Which orbitals give the best lower bound from a few operators: two C–H σ bonds and one lone pair of trimethylamine with its C4–H13 bond stretched to 2.25 Å

Trimethylamine (C₃H₉N, SMILES CN(C)C, with its heavy atoms numbered from the left), with its C4–H13 bond stretched from 1.10 to 2.25 Å. Bond lengths in Å: C4–H12 1.09. We keep 6 electrons in 5 localized RHF/cc-pVDZ orbitals, and freeze the other 28. Filled in the mean field: 1 = σ(C4–H12), 2 = σ(C4–H13), 3 = sp(N). Empty: 4 = σ*(C4–H13), 5 = σ*(C4–H12).

Let a_p and b_p remove an up and a down electron from orbital p, and E_pq = a_p†a_q + b_p†b_q. Then H = Σ h_pq E_pq + ½ Σ (pq|rs) (E_pq E_rs − δ_qr E_ps) is defined by these rounded integrals, with h_pq = h_qp and (pq|rs) = (qp|rs) = (rs|pq). Any others are set to zero. That can drop small repulsion integrals. With that and the rounding, this H is only a model of the active space. Energies are in millihartree.
h11 = −2575, h22 = −1759, h33 = −2197, h44 = −1846, h55 = −1656, h12 = −14, h13 = −8, h14 = −1, h15 = −170, h23 = 146, h24 = −301, h25 = −32, h34 = 6, h35 = −1, h45 = −32
(11|11) = 712, (11|22) = 294, (11|33) = 283, (11|44) = 391, (11|55) = 642, (22|22) = 428, (22|33) = 215, (22|44) = 403, (22|55) = 288, (33|33) = 674, (33|44) = 310, (33|55) = 278, (44|44) = 462, (44|55) = 384, (55|55) = 635
(12|12) = 13, (13|13) = 3, (14|14) = 26, (15|15) = 153, (23|23) = 10, (24|24) = 138, (25|25) = 10, (34|34) = 54, (35|35) = 2, (45|45) = 21
(11|12) = −14, (11|13) = −7, (11|14) = −9, (11|15) = 12, (11|23) = −36, (11|24) = 119, (11|25) = 28, (11|34) = −35, (11|45) = −3, (22|12) = 17, (22|13) = −6, (22|14) = 18, (22|15) = 47, (22|24) = −40, (22|25) = −5, (22|34) = −49, (22|45) = 11, (33|12) = −5, (33|13) = 5, (33|14) = −11, (33|15) = 35, (33|23) = −10, (33|24) = 64, (33|25) = −3, (33|34) = 121, (33|45) = −15, (44|12) = 12, (44|13) = −5, (44|14) = 11, (44|15) = 86, (44|23) = −19, (44|24) = 39, (44|25) = −2, (44|34) = −39, (55|12) = −14, (55|13) = −6, (55|14) = −7, (55|15) = −6, (55|23) = −36, (55|24) = 116, (55|25) = 25, (55|34) = −35, (55|35) = 2, (55|45) = −7
(12|13) = −5, (12|14) = 18, (12|15) = 15, (12|24) = 2, (12|25) = 5, (12|34) = −4, (12|35) = −3, (12|45) = 12, (13|14) = −7, (13|15) = −2, (13|24) = −2, (13|25) = −3, (13|34) = 2, (13|45) = −5, (14|15) = 7, (14|24) = 3, (14|25) = 10, (14|34) = −5, (14|35) = −5, (14|45) = 19, (15|23) = −12, (15|24) = 40, (15|25) = −11, (15|34) = −15, (15|45) = −5, (23|24) = −34, (23|25) = −2, (23|34) = 6, (23|45) = 3, (24|25) = 9, (24|35) = 2, (24|45) = −8, (25|35) = −3, (25|45) = 12, (34|45) = −3, (35|45) = −5

E₀ is the lowest energy of this finite-basis H for 6 electrons with total spin 0. ⟨H⟩ is linear in the moments γ_pq = ⟨E_pq⟩ and Γ(pq|rs) = ⟨E_pq E_rs⟩ − δ_qr γ_ps, the spin-free one- and two-electron reduced density matrices (RDMs). As H is real, we can take the state to be real, with γ_pq = γ_qp and Γ(pq|rs) = Γ(rs|pq) = Γ(qp|sr). Minimizing ⟨H⟩ over all values of the moments that meet a chosen set of necessary conditions is a semidefinite program, and gives a lower bound (the variational 2-RDM method, or bootstrap).

Our operators are the excitations E_pq, the triplet excitations M_pq = √6 b_p†a_q, the singlet pairs S_pq = b_q a_p + b_p a_q, the triplet pairs T_pq = √6 a_q a_p, the hole pairs S† and T†, and c_p = √2 a_p and c†. The square roots only clear fractions. Averaging a state over all directions of its spin leaves γ and Γ unchanged, so we always do so, for trial states too. Then γ and Γ determine the averages of our operators' products. Normal ordering gives
⟨E_pq†E_rs⟩ = δ_pr γ_qs + Γ(qp|rs)
⟨M_pq†M_rs⟩ = 3δ_pr γ_qs − Γ(qp|rs) − 2Γ(qs|rp)
⟨S_pq†S_rs⟩ = Γ(pr|qs) + Γ(ps|qr)
For holes, add 2δ_pq w_rs + 2δ_rs w_pq − δ_ps w_rq − δ_rq w_ps to each Γ(pq|rs), where w = δ − γ.

The N-representability conditions that we impose are:
- Sum rules, two for the number of electrons and one for the total spin: Σ γ_pp = 6, Σ_r Γ(pq|rr) = 5γ_pq and Σ_r Γ(pr|rq) = −γ_pq.
- Box bounds: 0 ≤ γ_pp ≤ 2, 0 ≤ Γ(pp|qq) ≤ 4, and any other γ is within ±1 and Γ within ±2.
- ⟨A†A⟩ ≥ 0 for each single operator A above.
- The square O†O has ⟨O†O⟩ ≥ 0 for every real combination O of the operators in a chosen basis, so that their moment matrix ⟨A†B⟩ is positive semidefinite. It has a block for each type of operator, and the constant 1 counts as type E. Complete blocks give the P (S, T), Q (S†, T†) and G (E, M) conditions.

This H is small enough to diagonalize, so we do that first. To make a trial state, we take the main kets of the exact lowest state, and optimize and round their amplitudes. This trial state, which we don't normalize, gives an upper bound. In its kets, pq creates the singlet pair a_p†b_q† + a_q†b_p†, and pp creates a_p†b_p†.
ψ = 500|11 22 33⟩ − 137|11 33 44⟩ − 43|22 33 55⟩ + 29|11 24 33⟩ − 17|11 22 44⟩ − 14|11 33 45⟩ − 13|15 24 33⟩ + 12|33 44 55⟩ + 10|11 23 44⟩ − 8|14 25 33⟩ − 7|22 33 44⟩ + 6|15 33 44⟩ + 5|11 22 34⟩ + 5|11 25 33⟩ − 4|12 33 55⟩ − 4|15 22 33⟩ + 4|15 22 34⟩ − 4|22 33 45⟩ − 3|11 33 55⟩ − 3|13 22 44⟩ − 3|24 33 55⟩ + 2|14 22 35⟩ − 2|15 23 44⟩
Its energy is U ≈ −8189.521, and its correlation energy, counted from its first ket, is 58. The orbitals hold 1.98, 1.85, 2.00, 0.15 and 0.02 electrons. By the gap we mean U minus the lower bound, and by a gain or loss a rise or fall of the lower bound. We also solve with complete blocks beforehand, and use that bound and E₀ to judge our progress and decide when to stop.

We start with an empty basis. The bound is then −15201.

A complete block is the same condition in any orbitals, but a few operators are not, and nor are the box bounds. We add up to 22 operators in these orbitals, and then start again in atom-centred orbitals that span the same space. To set that budget, we made a first run in each set of orbitals, not shown here. Each could go past 9 operators while its gap was still large, but had to stop once it had 21 or more. They added 22 and 22 respectively, and both were cut off with their gaps still large. We took the smallest number, but at least 9. At each step we look for single operators or small groups that would rule out the current minimizer, and shortlist them, mainly by cheap estimates that use ψ. We try each candidate by solving again, and keep the one that raises the bound most per operator. Those that we show or work through are picked afterwards: the winner, and a sample that favours large gains and violations. Choices are made before rounding, and ties or very near ties are broken arbitrarily. Gains, losses and computed bounds follow from the rounded gaps, so a very small gain or loss shows as zero. Moments, matrix entries, weights and other diagnostics are each rounded from unrounded values, so they can disagree in the last digits, or show as zero when small. Numbers are computed in floating point unless they are called proved. Proved bounds are rounded outwards, and the windows between them come from the printed numbers. By the minimizer we mean the optimal moments, taken near their analytic centre if they aren't unique.

In tables, O combines the new operators, and perhaps some already in the basis, so that its square has a negative average at the minimizer.

Step 1, showing only what we keep:
step | gap | add | O | ⟨O†O⟩ | in ψ | gain
1 | 7011 | M33, M34 | M33 − M34 | −18 | <0.1 | 958

The dual solution is a certificate: it writes ⟨H⟩ as the bound plus nonnegative terms, such as weighted squares. A term's slack is its value in ψ, so the slacks add up to the gap and show where the bound, or ψ, falls short. In a tight certificate, an operator's square can therefore have a large weight only if the operator nearly annihilates ψ. A certificate's split into squares isn't unique, so squares that we quote in different places can come from different splits.

Step 2. The gap is 6053. We try 29 candidates, and show 6.
Terms with most slack, taking at most one from each block: 215(2 − Γ(22|24)) has 407; 153(2 + Γ(15|15)) has 280; 115(2 + Γ(11|24)) has 248.
The off-diagonal moments that lower the minimizer's energy most, relative to ψ, are Γ(11|24) = −2 (0.15 in ψ; coefficient 238 in ⟨H⟩, counting every term with this moment), Γ(24|55) = −2 (0.00 in ψ; coefficient 232 in ⟨H⟩), Γ(15|44) = −2 (−0.01 in ψ; coefficient 172 in ⟨H⟩) and Γ(15|15) = −2 (−0.17 in ψ; coefficient 153 in ⟨H⟩).
Gains from some candidates: E24 and E55 → 219; M22 → 168; M23 → 101; M31 → 81; S22 and S24 → 376; S22† and S24† → 451.
A larger group can help where its members can't. So when progress is slow, we may also add many of a block's operators at once, and repeatedly drop those that the certificate needs least. Of the groups along the way that are small enough for one step (never over 14) and keep over 15% of the gain that the pruning starts with, we take the one that gains most per operator. Blocks that are hardly violated or lack fewer than four operators are left out. A dash means that the operators added gain too little to be worth pruning, or that pruning left no such group.
block | lowest eigenvalue if complete | missing operators | gain from all | group left by pruning | its gain | per operator
E | −25 | 26 | 6004 | E11, E15, E22, E24, E42, E51, E55 | 2001 | 286
M | −42 | 23 | 5810 | M12, M14, M15, M22, M24, M25, M41, M45, M51 | 3329 | 370
S | −20 | 15 | 4425 | S11, S12, S14, S15, S22, S23, S24, S25, S33, S34, S44, S45, S55 | 3967 | 305
S† | −22 | 15 | 4725 | S11†, S12†, S14†, S15†, S22†, S23†, S24†, S25†, S33†, S34†, S44†, S45†, S55† | 4282 | 329
T | −7.0 | 10 | 249 | – | – | –
T† | −7.3 | 10 | 339 | – | – | –
c | −1.3 | 5 | 144 | – | – | –
c† | −1.3 | 5 | 188 | – | – | –
We keep M12, M14, M15, M22, M24, M25, M41, M45 and M51.

Steps 3 to 8, showing only what we keep:
step | gap | add | O | ⟨O†O⟩ | in ψ | gain
3 | 2724 | M32 | M32 + 0.7 M15 + 0.7 M24 | −16 | 0.2 | 462
4 | 2262 | M42 | M42 − 0.9 M24 − 0.9 M25 | −16 | 2.9 | 382
5 | 1880 | M54 | M54 − 0.7 M25 − 0.7 M32 | −16 | 0.4 | 386
6 | 1494 | M31 | M31 + 0.8 M14 − 0.7 M33 | −17 | <0.1 | 232
7 | 1262 | M44 | M44 − M45 | −16 | 0.1 | 244
8 | 1018 | M35 | M12 + M35 | −12 | <0.1 | 221

Step 9. The gap is 797. We try 23 candidates, and show 8.
Terms with most slack: the square of M42 − 0.83 M41 + 0.7 M15 − 0.34 M51 + … with weight 24 has 221; 54(2 + Γ(34|34)) has 105.
(a) The minimizer has Γ(11|15) = −1.92 (−0.02 in ψ; coefficient 24 in ⟨H⟩), γ11 = 1.59, γ15 = −0.21, γ55 = 0.41, Γ(11|11) = 1.20, Γ(11|55) = 0 and Γ(15|51) = 0. For O = M11 − M15,
⟨O†O⟩ = [3γ11 − 3Γ(11|11)] + [3γ55 − 2Γ(11|55) − Γ(15|51)] − 2[3γ15 − 3Γ(11|15)] = 1.17 + 1.23 − 10.26 = −7.86, against 0.04 in ψ.
Adding M11 would constrain Γ(13|41), Γ(13|51) and Γ(12|31), whose box-bound terms have slack 8 + 8 + 4 = 20. It gains 163.
(b) The minimizer has Γ(15|55) = 2 (0.00 in ψ; coefficient −12 in ⟨H⟩) and Γ(55|55) = 0.40. For O = M55 + 0.9 M15,
⟨O†O⟩ = [3γ55 − 3Γ(55|55)] + 0.81[3γ55 − 2Γ(11|55) − Γ(15|51)] − 5.4Γ(15|55) = 0.03 + 1.00 − 10.80 = −9.77, against less than 0.1 in ψ.
Adding M55 would constrain Γ(15|55), Γ(15|53), Γ(25|54) and Γ(25|53), whose box-bound terms have slack 72 + 29 + 18 + 4 = 123. It gains 163.
Gains from other candidates: E34 and E43 → 65; M43 → 134; S33 and S44 → 65; S15† and S55† → 74; S33† and S34† → 124; S33† and S44† → 107.
We keep M11, which flips the spin in σ(C4–H12). The new certificate has M11 in the square of M11 + 0.8 M33 + 0.79 M22 − 0.43 M42 + 0.35 M24 + …, with weight 41, and its cross terms with M11 supply 12 of the coefficient 36 of Γ(12|41) in ⟨H⟩.

Step 10. The gap is 634. We try 22 candidates, and show 11.
(a) The minimizer has Γ(13|43) = −2 (0.00 in ψ; coefficient 4 in ⟨H⟩) and Γ(34|34) = −2 (−0.06 in ψ; coefficient 54 in ⟨H⟩). For A = M43, B = M31 and C = M34,
⟨A†A⟩ = 3γ33 − 2Γ(33|44) − Γ(34|43) = 1.99
⟨A†B⟩ = −3Γ(13|43) = 6, ⟨B†B⟩ = 3γ11 − 2Γ(11|33) − Γ(13|31) = 1.30
⟨A†C⟩ = −3Γ(34|34) = 6, ⟨B†C⟩ = 3γ14 − Γ(13|34) − 2Γ(14|33) = −1.34, ⟨C†C⟩ = 3γ44 − 2Γ(33|44) − Γ(34|43) = 2.61
So O = A − 0.8B − 0.7C has ⟨O†O⟩ = −15, against 5.3 in ψ.
Adding M43 would constrain Γ(34|34), Γ(23|43), Γ(13|43), Γ(24|35) and Γ(14|32), whose box-bound terms have slack 105 + 24 + 8 + 8 + 8 = 153. It gains 124.
(b) The minimizer has Γ(33|34) = −1.01 (0.02 in ψ; coefficient 242 in ⟨H⟩) and Γ(33|33) = 0.26 (2.00 in ψ). For A = S33† and B = S34†,
⟨A†A⟩ = 4 − 4γ33 + 2Γ(33|33) = 0
⟨A†B⟩ = −2γ34 + 2Γ(33|34) = −1.73, ⟨B†B⟩ = 2 − γ33 − γ44 + Γ(33|44) + Γ(34|43) = 0
So O = A + B has ⟨O†O⟩ = −3.5, against 0.01 in ψ.
Adding S33† and S34† gains 222.
Gains from other candidates: E34 and E43 → 66; M13 → 55; M21 → 101; M53 → 46; S33 and S44 → 73; S11† and S33† → 6; S22† and S44† → 59; S24† and S33† → 24; S33† and S44† → 107.
We keep M43, which moves an electron from sp(N) to σ*(C4–H13) and flips its spin.

Step 11. The gap is 510. We try 22 candidates, and show 10.
Terms with most slack: the square of M33 − 0.71 M34 − 0.54 M15 + 0.53 M41 + … with weight 38 has 130; 21(2 − Γ(15|32)) has 42.
(a) The minimizer has Γ(13|13) = −2 (0.00 in ψ; coefficient 3 in ⟨H⟩), γ11 = 1.59, γ33 = 1.22, Γ(11|33) = 2.14 and Γ(13|31) = −0.63. For O = M13 − 0.9 M31,
⟨O†O⟩ = [3γ33 − 2Γ(11|33) − Γ(13|31)] + 0.81[3γ11 − 2Γ(11|33) − Γ(13|31)] + 5.4Γ(13|13) = 0.01 + 0.91 − 10.80 = −9.88, against 0.1 in ψ.
Adding M13 gains 62.
(b) The minimizer has Γ(33|34) = −0.79 (0.02 in ψ; coefficient 242 in ⟨H⟩) and Γ(33|33) = 0.44 (2.00 in ψ). For A = S33† and B = S34†,
⟨A†A⟩ = 4 − 4γ33 + 2Γ(33|33) = 0
⟨A†B⟩ = −2γ34 + 2Γ(33|34) = −1.56, ⟨B†B⟩ = 2 − γ33 − γ44 + Γ(33|44) + Γ(34|43) = 0
So O = A + B has ⟨O†O⟩ = −3.1, against 0.01 in ψ.
Adding S33† and S34† gains 236.
(c) The minimizer has Γ(35|35) = −2 (0.00 in ψ; coefficient 2 in ⟨H⟩), γ55 = 0.41, Γ(33|55) = 0.66 and Γ(35|53) = −0.22. For O = M35 − 0.8 M53,
⟨O†O⟩ = [3γ55 − 2Γ(33|55) − Γ(35|53)] + 0.64[3γ33 − 2Γ(33|55) − Γ(35|53)] + 4.8Γ(35|35) = 0.13 + 1.64 − 9.60 = −7.83, against 3.8 in ψ.
Adding M53 gains 47.
Gains from other candidates: E15 and E23 → 30; E15, E23 and E32 → 54; M21 → 143; M52 → 50; S11, S22 and S55 → 41; S22† and S24† → 117; T13† and T25† → 34.
We keep M21, which moves an electron from σ(C4–H12) to σ(C4–H13) and flips its spin.

If a square averages to −v at the minimizer, forcing it up to zero should raise the bound by about kv²/2, where k is its stiffness. A new operator often gains more than that, since it allows other squares too. One extra solve gives the stiffness of every square: 1/k = gᵀ(∇²Φ)⁻¹g, where g is the gradient of that average with respect to the independent moments, and Φ = −μ Σ log det is the interior-point solver's barrier, summed over the blocks and scalar inequalities, at the central path's point with μ = gap/200. These estimates can be a poor guide, so we leave them out at steps where box bounds account for much of the gap, and out of a step's table, or its set of worked examples, if that has an estimate far above the gap.

Step 12. The gap is 367. We try 22 candidates, and show 10.
(a) The minimizer has Γ(25|35) = 2 (0.00 in ψ; coefficient −6 in ⟨H⟩), γ22 = 1.55, γ55 = 0.44, Γ(22|55) = 0.60, Γ(25|52) = −0.37, Γ(33|55) = 0.66 and Γ(35|53) = −0.25. For O = M35 + 0.7 M52,
⟨O†O⟩ = [3γ55 − 2Γ(33|55) − Γ(35|53)] + 0.49[3γ22 − 2Γ(22|55) − Γ(25|52)] − 4.2Γ(25|35) = 0.25 + 1.87 − 8.40 = −6.28, against 2.7 in ψ.
Adding M52 would give the enlarged matrix the lowest eigenvalue −7.0, whose eigenvector's square has stiffness 3.6, which suggests a gain of 88. It gains 39.
(b) The minimizer has Γ(33|34) = −0.70 (0.02 in ψ; coefficient 242 in ⟨H⟩), Γ(33|33) = 0.58 (2.00 in ψ), γ44 = 1.16 (0.15 in ψ), γ33 = 1.29, γ34 = 0.00, Γ(33|44) = 0.90 and Γ(34|43) = −0.45. For O = S33† + S34†,
⟨O†O⟩ = [4 − 4γ33 + 2Γ(33|33)] + [2 − γ33 − γ44 + Γ(33|44) + Γ(34|43)] + 2[2Γ(33|34) − 2γ34] = 0.00 + 0.00 − 2.80 = −2.80, against 0.01 in ψ.
Adding S33† and S34† would give eigenvalue −1.4 and stiffness 380, so we expect 372, except that a gain can't exceed the gap. They gain 194.
(c) The minimizer has Γ(23|23) = −2 (0.02 in ψ; coefficient 10 in ⟨H⟩), Γ(22|33) = 2.03 and Γ(23|32) = −0.49. For O = M23 − 0.9 M32,
⟨O†O⟩ = [3γ33 − 2Γ(22|33) − Γ(23|32)] + 0.81[3γ22 − 2Γ(22|33) − Γ(23|32)] + 5.4Γ(23|23) = 0.30 + 0.87 − 10.80 = −9.63, against 0.5 in ψ.
Adding M23 would give eigenvalue −5.5 and stiffness 5.5, so we expect 83. It gains 58.
Gains from other candidates: M13 → 50; M53 → 18; S22 and S55 → 13; S11† and S24† → 36; S23† and S24† → 54; S33† and S44† → 87; T13† and T34† → 38.
We keep S33† and S34†. Since S33† puts an electron into the nearly full sp(N), it nearly annihilates ψ, and its square averages to only 0.0042 there. The new certificate has S33† in the square of S33† + 0.63 S34†, with weight 152.

With 22 operators added, the bound is −8362.7 and the gap is 173.2.

The sum-of-squares certificate for the conditions that we chose, rounded to rational numbers and verified in exact arithmetic, proves E₀ ≥ −8362.8. These are some of its main squares:
weight | operator | slack
141 | M25 − 0.32 M45 − 0.17 M41 + 0.07 M22 + … | 17
124 | M12 − 0.39 M14 − 0.13 M33 − 0.13 M44 + … | 6
87 | M15 − 0.47 M22 − 0.44 M33 − 0.37 M44 + … | 29
Since M25 takes an electron from the nearly empty σ*(C4–H12), it nearly annihilates ψ, and its square averages to only 0.013 there.

With the trial state, we have proved −8362.8 ≤ E₀ ≤ −8189.5, a window of 173.3, or 3.0 times ψ's correlation energy. Our earlier diagonalization gave E₀ ≈ −8189.7, so the lower bound is off by 173.1 and the upper by 0.2.

Now take atom-centred orbitals. In terms of the first set of orbitals χ, they are:
1 = sp(C4→H12) ≈ 0.75χ1 + 0.66χ5
2 = s(H12) ≈ 0.66χ1 − 0.75χ5
3 = p(C4→H13) ≈ 0.61χ2 − 0.25χ3 + 0.75χ4
4 = s(H13) ≈ 0.79χ2 + 0.15χ3 − 0.59χ4
5 = sp(N) ≈ 0.95χ3 + 0.29χ4
The integrals are rounded afresh, so E₀ may change a little:
h11 = −2346, h22 = −1886, h33 = −2159, h44 = −1483, h55 = −2159, h12 = −431, h13 = −44, h14 = −7, h15 = −16, h23 = 30, h24 = −6, h25 = 2, h34 = −28, h35 = 113, h45 = −4
(11|11) = 823, (11|22) = 506, (11|33) = 590, (11|44) = 233, (11|55) = 302, (22|22) = 805, (22|33) = 362, (22|44) = 186, (22|55) = 239, (33|33) = 610, (33|44) = 276, (33|55) = 297, (44|44) = 585, (44|55) = 164, (55|55) = 753
(12|12) = 16, (13|13) = 61, (23|23) = 7, (34|34) = 8, (35|35) = 4
(11|12) = 9, (11|13) = 3, (11|14) = −2, (11|15) = −9, (11|24) = −4, (11|25) = −4, (11|34) = −30, (11|35) = 8, (11|45) = −4, (22|12) = 28, (22|13) = −5, (22|14) = 2, (22|15) = −5, (22|23) = −27, (22|24) = −11, (22|25) = −8, (22|34) = −11, (33|12) = −11, (33|13) = 18, (33|23) = 13, (33|25) = −2, (33|34) = −18, (33|35) = 8, (33|45) = −4, (44|13) = 17, (44|14) = −2, (44|23) = 8, (44|24) = 2, (44|34) = −7, (44|35) = 7, (44|45) = −14, (55|12) = −2, (55|13) = −19, (55|14) = 4, (55|15) = −2, (55|25) = 5, (55|34) = −10, (55|35) = −5, (55|45) = −7
(12|23) = −4, (13|14) = −7, (13|15) = 3, (13|34) = 4, (13|35) = 4

As before, we first diagonalize H, solve with complete blocks, and make a trial state:
ψ = 100|12 34 55⟩ + 92|11 34 55⟩ + 72|11 44 55⟩ + 72|22 34 55⟩ + 67|12 44 55⟩ + 43|22 44 55⟩ + 38|12 33 55⟩ + 35|12 33 45⟩ + 34|11 33 55⟩ + 31|11 33 45⟩ − 31|11 35 44⟩ − 31|12 35 44⟩ + 30|22 33 55⟩ + 28|22 33 45⟩ − 22|22 35 44⟩ − 11|11 24 55⟩ + 8|12 33 44⟩ + 7|11 33 44⟩ + 7|14 22 55⟩ + 6|22 33 44⟩ + 5|13 24 55⟩ + 4|11 24 35⟩ − 4|33 44 55⟩ − 3|14 22 35⟩ − 3|24 33 55⟩
Its energy is U ≈ −8184.874, and its correlation energy, counted from the determinant of its most occupied natural orbitals, is 60. The orbitals hold 1.11, 0.89, 0.97, 1.18 and 1.85 electrons.

With the same starting basis, the bound is −10371.

Step 1. The gap is 2186. We try 22 candidates, and show 5.
Off the diagonal, the energy is lowered most by γ35 = −1 (−0.39 in ψ; coefficient 226 in ⟨H⟩), Γ(12|22) = −2 (0.42 in ψ; coefficient 56 in ⟨H⟩), Γ(13|13) = −2 (0.00 in ψ; coefficient 61 in ⟨H⟩) and Γ(22|23) = 2 (−0.01 in ψ; coefficient −54 in ⟨H⟩).
Gains from some candidates: M43 and M44 → 42; M53 and M55 → 42; S11 and S33 → 122; S12†, S22† and S23† → 293; S22† and S23† → 160.
We again try pruning whole blocks.
block | lowest eigenvalue if complete | missing operators | gain from all | group left by pruning | its gain | per operator
E | −16 | 26 | 2123 | E11, E12, E13, E21, E22, E23, E31, E32, E33, E34, E35, E43, E44, E53 | 1542 | 110
M | −27 | 25 | 2104 | M11, M12, M13, M14, M21, M23, M24, M31, M32, M41, M42 | 795 | 72
S | −13 | 15 | 1246 | S11, S12, S13, S14, S15, S22, S23, S24, S25, S33, S34, S35 | 1002 | 84
S† | −13 | 15 | 1471 | S12†, S22†, S23† | 293 | 98
T | −6.3 | 10 | 340 | T12, T13, T14, T15, T23, T24, T25, T34, T35, T45 | 340 | 34
T† | −6.2 | 10 | 454 | T12†, T13†, T14†, T15†, T23†, T24†, T25†, T34†, T35†, T45† | 454 | 45
c | −1.6 | 5 | 178 | – | – | –
c† | −1.8 | 5 | 319 | c3†, c5† | 185 | 93
We keep E11, E12, E13, E21, E22, E23, E31, E32, E33, E34, E35, E43, E44 and E53.

Step 2, showing only what we keep:
step | gap | add | O | ⟨O†O⟩ | in ψ | gain
2 | 644 | 1 | E53 − 0.8 E31 + 0.7 E35 + 0.9 | −1.2 | 0.75 | 154

Step 3. The gap is 490. We try 22 candidates, and show 8.
Terms with most slack: 22(2 − Γ(22|24)) has 44; 14(2 − Γ(13|41)) has 34.
(a) The minimizer has Γ(13|41) = 2 (−0.44 in ψ; coefficient −14 in ⟨H⟩), γ33 = 0.95, γ34 = 0.70, γ44 = 1.19, Γ(13|31) = −0.57 and Γ(14|41) = −0.62. For O = E13 − E14,
⟨O†O⟩ = [γ33 + Γ(13|31)] + [γ44 + Γ(14|41)] − 2[γ34 + Γ(13|41)] = 0.38 + 0.57 − 5.40 = −4.45, against 0.29 in ψ.
Adding E14 would constrain Γ(13|41), Γ(13|14), Γ(14|33) and Γ(14|22), whose box-bound terms have slack 34 + 28 + 4 + 4 = 70. It gains 98.
(b) The minimizer has Γ(22|25) = 2 (0.00 in ψ; coefficient −16 in ⟨H⟩) and Γ(25|44) = −2 (−0.01 in ψ; coefficient 0 in ⟨H⟩). For A = E25, B = E22 and C = E44,
⟨A†A⟩ = γ55 + Γ(25|52) = 1.03
⟨A†B⟩ = γ25 + Γ(22|25) = 2.40, ⟨B†B⟩ = γ22 + Γ(22|22) = 1.08
⟨A†C⟩ = Γ(25|44) = −2, ⟨B†C⟩ = Γ(22|44) = 1.04, ⟨C†C⟩ = γ44 + Γ(44|44) = 1.56
So O = A − 0.9B + 0.7C has ⟨O†O⟩ = −5.8, against 1.5 in ψ.
Adding E25 would constrain Γ(22|25), Γ(11|25), Γ(12|25), Γ(25|33) and Γ(25|44), whose box-bound terms have slack 28 + 13 + 8 + 4 + 4 = 57. It gains 81.
(c) The minimizer has Γ(13|51) = −2 (0.21 in ψ; coefficient 6 in ⟨H⟩), Γ(13|15) = −2 (0.00 in ψ; coefficient 6 in ⟨H⟩), γ11 = 1.11, Γ(13|13) = −0.08 and Γ(15|51) = −1.05. For O = E51 + 0.7 E13 + 0.7 E31,
⟨O†O⟩ = [γ11 + Γ(15|51)] + 0.49[γ33 + Γ(13|31)] + 0.49[γ11 + Γ(13|31)] + 1.4Γ(13|15) + 1.4Γ(13|51) + 0.98Γ(13|13) = 0.06 + 0.19 + 0.26 − 2.80 − 2.80 − 0.08 = −5.17, against 0.85 in ψ.
Adding E51 would constrain Γ(11|15), Γ(15|22), Γ(13|51) and Γ(13|15), whose box-bound terms have slack 28 + 20 + 13 + 12 = 73. It gains 79.
Gains from other candidates: E24 and E25 → 171; E41 → 89; E52 → 83; S22, S24 and S25 → 96; S22†, S24† and S25† → 79.
We keep E14, which moves an electron from s(H13) to sp(C4→H12). The new certificate has E14 in the square of E14 − 0.82 E13 − 0.82 E31 + 2.12 + …, with weight 8.5, and its cross terms with E14 supply all of the coefficient −14 of Γ(13|41) in ⟨H⟩.

Step 4. The gap is 392. We try 22 candidates, and show 10.
(a) The minimizer has Γ(11|25) = 2 (−0.02 in ψ; coefficient −8 in ⟨H⟩), Γ(12|25) = −2 (−0.02 in ψ; coefficient 0 in ⟨H⟩), γ11 = 1.11, γ12 = 0.95, γ22 = 0.89, Γ(11|11) = 0.41, Γ(11|12) = 0.54, Γ(12|21) = 0.70 and Γ(25|52) = −0.78. For O = E52 − 0.7 E11 + 0.7 E12,
⟨O†O⟩ = [γ22 + Γ(25|52)] + 0.49[γ11 + Γ(11|11)] + 0.49[γ22 + Γ(12|21)] − 1.4Γ(11|25) + 1.4Γ(12|25) − 0.98[γ12 + Γ(11|12)] = 0.11 + 0.74 + 0.78 − 2.80 − 2.80 − 1.46 = −5.43, against 0.10 in ψ.
Adding E52 would constrain Γ(22|25), Γ(11|25), Γ(12|25), Γ(25|44) and Γ(25|33), whose box-bound terms have slack 28 + 12 + 8 + 4 + 4 = 56. It gains 82.
(b) The minimizer has Γ(22|45) = −2 (0.28 in ψ; coefficient 0 in ⟨H⟩) and Γ(24|52) = −2 (−0.14 in ψ; coefficient 0 in ⟨H⟩). For A = S24† and B = S25†,
⟨A†A⟩ = 2 − γ22 − γ44 + Γ(22|44) + Γ(24|42) = 0.34
⟨A†B⟩ = −γ45 + Γ(22|45) + Γ(24|52) = −5, ⟨B†B⟩ = 2 − γ22 − γ55 + Γ(22|55) + Γ(25|52) = 0.11
So O = A + B has ⟨O†O⟩ = −10, against 0.2 in ψ.
Adding S24† and S25† would constrain Γ(22|45), Γ(24|52) and γ45, whose box-bound terms have slack 18 + 11 + 1 = 30. They gain 32.
(c) The minimizer has Γ(22|25) = 2 (0.00 in ψ; coefficient −16 in ⟨H⟩) and Γ(22|24) = 2 (−0.01 in ψ; coefficient −22 in ⟨H⟩). For A = S25†, B = S24† and C = S22†,
⟨A†A⟩ = 2 − γ22 − γ55 + Γ(22|55) + Γ(25|52) = 0.11
⟨A†B⟩ = −γ45 + Γ(22|45) + Γ(24|52) = −5, ⟨B†B⟩ = 2 − γ22 − γ44 + Γ(22|44) + Γ(24|42) = 0.34
⟨A†C⟩ = −2γ25 + 2Γ(22|25) = 3.20, ⟨B†C⟩ = −2γ24 + 2Γ(22|24) = 2.58, ⟨C†C⟩ = 4 − 4γ22 + 2Γ(22|22) = 0.83
So O = A + 0.9B − 0.7C has ⟨O†O⟩ = −16, against 0.6 in ψ.
Adding S22†, S24† and S25† would constrain Γ(22|24), Γ(22|25), Γ(22|45), Γ(24|52) and γ45, whose box-bound terms have slack 44 + 28 + 18 + 11 + 1 = 102. They gain 77.
Gains from other candidates: E15 → 78; E24 and E25 → 150; E25 → 81; E54 → 76; M22, M42 and M45 → 57; M52 and M55 → 32; S22, S24 and S25 → 96.
We keep E52, which moves an electron from s(H12) to sp(N). The new certificate has E52 in the square of E52 − 0.5 E22 − 0.35 E11 + 0.93 + …, with weight 26.

Step 5. The gap is 310. We try 22 candidates, and show 10.
Terms with most slack: 22(2 − Γ(22|24)) has 44; 14(2 − Γ(11|15)) has 28.
(a) The minimizer has Γ(22|45) = −2 (0.28 in ψ; coefficient 0 in ⟨H⟩), Γ(44|45) = 2 (0.22 in ψ; coefficient −28 in ⟨H⟩), γ22 = 0.90, γ44 = 1.19, Γ(22|22) = 0.20, Γ(22|44) = 1.05, Γ(44|44) = 0.37 and Γ(45|54) = −0.93. For O = E54 + 0.7 E22 − 0.7 E44,
⟨O†O⟩ = [γ44 + Γ(45|54)] + 0.49[γ22 + Γ(22|22)] + 0.49[γ44 + Γ(44|44)] + 1.4Γ(22|45) − 1.4Γ(44|45) − 0.98Γ(22|44) = 0.26 + 0.54 + 0.76 − 2.80 − 2.80 − 1.03 = −5.07, against 0.70 in ψ.
Adding E54 would constrain Γ(44|45), Γ(22|45), Γ(34|45), Γ(14|45) and γ45, whose box-bound terms have slack 25 + 18 + 8 + 8 + 1 = 60. It gains 84.
(b) The minimizer has Γ(22|24) = 2 (−0.01 in ψ; coefficient −22 in ⟨H⟩), Γ(24|44) = −2 (−0.03 in ψ; coefficient 4 in ⟨H⟩), γ24 = 0.72 (−0.03 in ψ; coefficient −12 in ⟨H⟩) and Γ(24|42) = −0.64. For O = E24 − 0.8 E22 + 0.6 E44,
⟨O†O⟩ = [γ44 + Γ(24|42)] + 0.64[γ22 + Γ(22|22)] + 0.36[γ44 + Γ(44|44)] − 1.6[γ24 + Γ(22|24)] + 1.2Γ(24|44) − 0.96Γ(22|44) = 0.55 + 0.70 + 0.56 − 4.35 − 2.40 − 1.01 = −5.95, against 1.0 in ψ.
Adding E24 would constrain Γ(22|24), Γ(11|24) and Γ(24|44), whose box-bound terms have slack 44 + 16 + 8 = 68. It gains 65.
(c) The minimizer has Γ(22|45) = −2 (0.28 in ψ; coefficient 0 in ⟨H⟩) and Γ(24|52) = −2 (−0.14 in ψ; coefficient 0 in ⟨H⟩). For A = S24† and B = S25†,
⟨A†A⟩ = 2 − γ22 − γ44 + Γ(22|44) + Γ(24|42) = 0.33
⟨A†B⟩ = −γ45 + Γ(22|45) + Γ(24|52) = −5, ⟨B†B⟩ = 2 − γ22 − γ55 + Γ(22|55) + Γ(25|52) = 0.13
So O = A + B has ⟨O†O⟩ = −10, against 0.2 in ψ.
Adding S24† and S25† would constrain Γ(22|45), Γ(24|52) and γ45, whose box-bound terms have slack 18 + 11 + 1 = 30. They gain 32.
Gains from other candidates: E42 → 71; E51 → 70; M11 and M51 → 24; M22 and M42 → 32; M44 and M54 → 35; S22 and S24 → 40; S44 and S45 → 29.
We keep E54, which moves an electron from s(H13) to sp(N). To see why E54 and the constant go together, note that E54|12 35 44⟩ = −|12 34 55⟩. These kets have amplitudes −31 and 100 in ψ, so they cancel in E54 − 0.31. Its square averages to 0.14 in ψ, against 0.23 for E54 alone. The new certificate has E54 in the square of E54 + 0.19 E14 − 0.18 E44 − 0.64 + …, with weight 38, and its cross terms with E54 supply −14 of the coefficient −28 of Γ(44|45) in ⟨H⟩.

Step 6. The gap is 226.4. We try 22 candidates.
Off the diagonal, the energy is lowered most by Γ(22|24) = 2 (−0.01 in ψ; coefficient −22 in ⟨H⟩), Γ(11|15) = 2 (0.01 in ψ; coefficient −18 in ⟨H⟩) and Γ(15|22) = 2 (0.02 in ψ; coefficient −10 in ⟨H⟩).
As a check, we then solve for each operator not yet in block E, with these gains: E15 → 59.6; E24 → 67.2; E25 → 10.1; E41 → 8.3; E42 → 56.2; E45 → 12.2; E51 → 73.1; E55 → 0.0.
The best of these is also the best of our candidates. We keep E51, which moves an electron from sp(C4→H12) to sp(N). The operator E51 − 0.4 E31 puts an electron into the combination of orbitals φ5 − 0.4φ3 (where φ_p is orbital p), which already holds 2.00 electrons. So its square averages to only 0.0022 in ψ, against 0.083 for E51 alone. The new certificate has E51 in the square of E51 − 0.33 E31 − 0.09 E11 + 0.3 + …, with weight 76, and its cross terms with E51 supply −14 of the coefficient −18 of Γ(11|15) in ⟨H⟩.

Step 7. The gap is 153.3. We try 22 candidates, and show 8.
Terms with most slack: 26(2 − Γ(22|24)) has 52; the square of E22 − 0.99 E11 − 0.69 E33 + 0.59 E12 + … with weight 61 has 23.
Off the diagonal, the energy is lowered most by Γ(22|24) = 2 (−0.01 in ψ; coefficient −22 in ⟨H⟩), Γ(11|24) = 2 (−0.05 in ψ; coefficient −8 in ⟨H⟩) and Γ(24|44) = −1.93 (−0.03 in ψ; coefficient 4 in ⟨H⟩).
add | O | ⟨O†O⟩ | in ψ | gain
E24 | E24 − 0.8 E22 + 0.7 E44 | −5.4 | 1.1 | 73.5
E41 | E41 − 0.9 E13 + 0.9 E51 − 0.8 E23 | −1.2 | 0.23 | 7.2
E42 | E42 − 0.7 E11 + 0.7 E44 | −4.7 | 0.64 | 60.6
E45 | E44 − 0.8 E45 − 0.8 E54 − 0.6 E43 | −0.53 | 0.44 | 6.3
M21, M41 | M21 + M41 | −5.8 | 3.0 | 11.0
M22, M24 | M22 + M24 | −6.5 | 3.6 | 18.7
M22, M42 | M42 + 0.9 M22 | −7.9 | 2.6 | 38.1
S22†, S24† | S24† − 0.9 S22† | −5.4 | 1.2 | 30.5
We keep E24, which moves an electron from s(H13) to s(H12). The operator E24 + 1.1 E14 puts an electron into the bonding combination of s(H12) and sp(C4→H12), φ2 + 1.1φ1, which already holds 1.98 electrons. So its square averages to only 0.026 in ψ, against 0.64 for E24 alone. The new certificate has E24 in the square of E22 − 0.41 E21 + 0.31 E11 − 0.18 E24 − 0.13 E14 − 0.78 + …, with weight 73, and its cross terms with E24 supply all of the coefficient −8 of Γ(11|24) in ⟨H⟩.

Step 8. The gap is 79.8. We try 22 candidates, and show 8.
Off the diagonal, the energy is lowered most by Γ(44|45) = 0.47 (0.22 in ψ; coefficient −28 in ⟨H⟩), γ35 = −0.418 (−0.392 in ψ; coefficient 226 in ⟨H⟩), Γ(12|12) = 0.12 (0.40 in ψ; coefficient 16 in ⟨H⟩) and Γ(13|14) = 0.33 (0.01 in ψ; coefficient −14 in ⟨H⟩).
add | lowest eigenvector of the enlarged matrix | eigenvalue −v | eigenvector's square in ψ | k | kv²/2 | gain
E41 | 0.6 E41 − 0.5 E23 + 0.4 E51 − 0.3 E13 + … | −0.53 | 0.10 | 1.0 | 0.1 | 4.8
E42 | 0.7 E42 + 0.4 E52 + 0.4 E13 + 0.3 E53 + … | −0.55 | 0.075 | 1.2 | 0.2 | 2.9
E45 | 0.6 E44 − 0.5 E45 − 0.3 E54 − 0.3 E35 + … | −0.25 | 0.10 | 0.83 | <0.1 | 5.7
M11, M12 | 0.9 M12 − 0.5 M11 | −0.12 | 0.043 | 1100 | 7.9 | 8.9
M44, M54 | 0.9 M54 + 0.4 M44 | −0.45 | 0.060 | 31 | 3.1 | 3.9
S12, S22 | 0.9 S22 − 0.5 S12 | −0.055 | 0.029 | 3000 | 4.5 | 3.0
S34†, S44† | 0.9 S44† + 0.3 S34† | −0.19 | 0.002 | 5800 | 105 | 17.5
T34†, T35† | 0.7 T34† + 0.7 T35† | −0.32 | 0.006 | 83 | 4.2 | 3.8
We keep S34† and S44†. Note that S44†|12 33 55⟩ = −S34†|12 34 55⟩. These kets have amplitudes 38 and 100 in ψ, so they cancel in S44† + 0.38 S34†. Its square averages to 0.0009 in ψ, against 0.19 for S44† alone. The new certificate has S34† in the square of S44† + 0.35 S34†, with weight 90.

With 22 operators added, the bound is −8247.2 and the gap is 62.3.

The sum-of-squares certificate for the conditions that we chose, rounded to rational numbers and verified in exact arithmetic, proves E₀ ≥ −8247.2. These are some of its main squares:
weight | operator | slack
296 | E22 + 0.31 E12 − 0.21 E21 − 1.12 + … | 10
247 | E11 + 0.32 E21 − 0.29 E12 − 1.36 + … | 8
129 | E13 + 0.69 E23 + 0.25 E31 − 0.51 + … | 5
The operator E13 + 0.9 E23 puts an electron into the bonding combination of sp(C4→H12) and s(H12), φ1 + 0.9φ2, which already holds 1.98 electrons. So its square averages to only 0.017 in ψ, against 0.42 for E13 alone.

With the trial state, we have proved −8247.2 ≤ E₀ ≤ −8184.8, a window of 62.4, or 1.0 times ψ's correlation energy. Our earlier diagonalization gave E₀ ≈ −8185.5, so the lower bound is off by 61.7 and the upper by 0.7.

Each set of orbitals has its own trial state, and complete blocks would leave them gaps of 1.844 and 2.362. So to compare them, we give how far each gap is above that:
operators added, at most | localized orbitals | atom-centred orbitals
0 | 7009 | 2184
4 | 6051 | 2184
9 | 6051 | 2184
13 | 1878 | 2184
18 | 632 | 224.0
22 | 171.4 | 59.9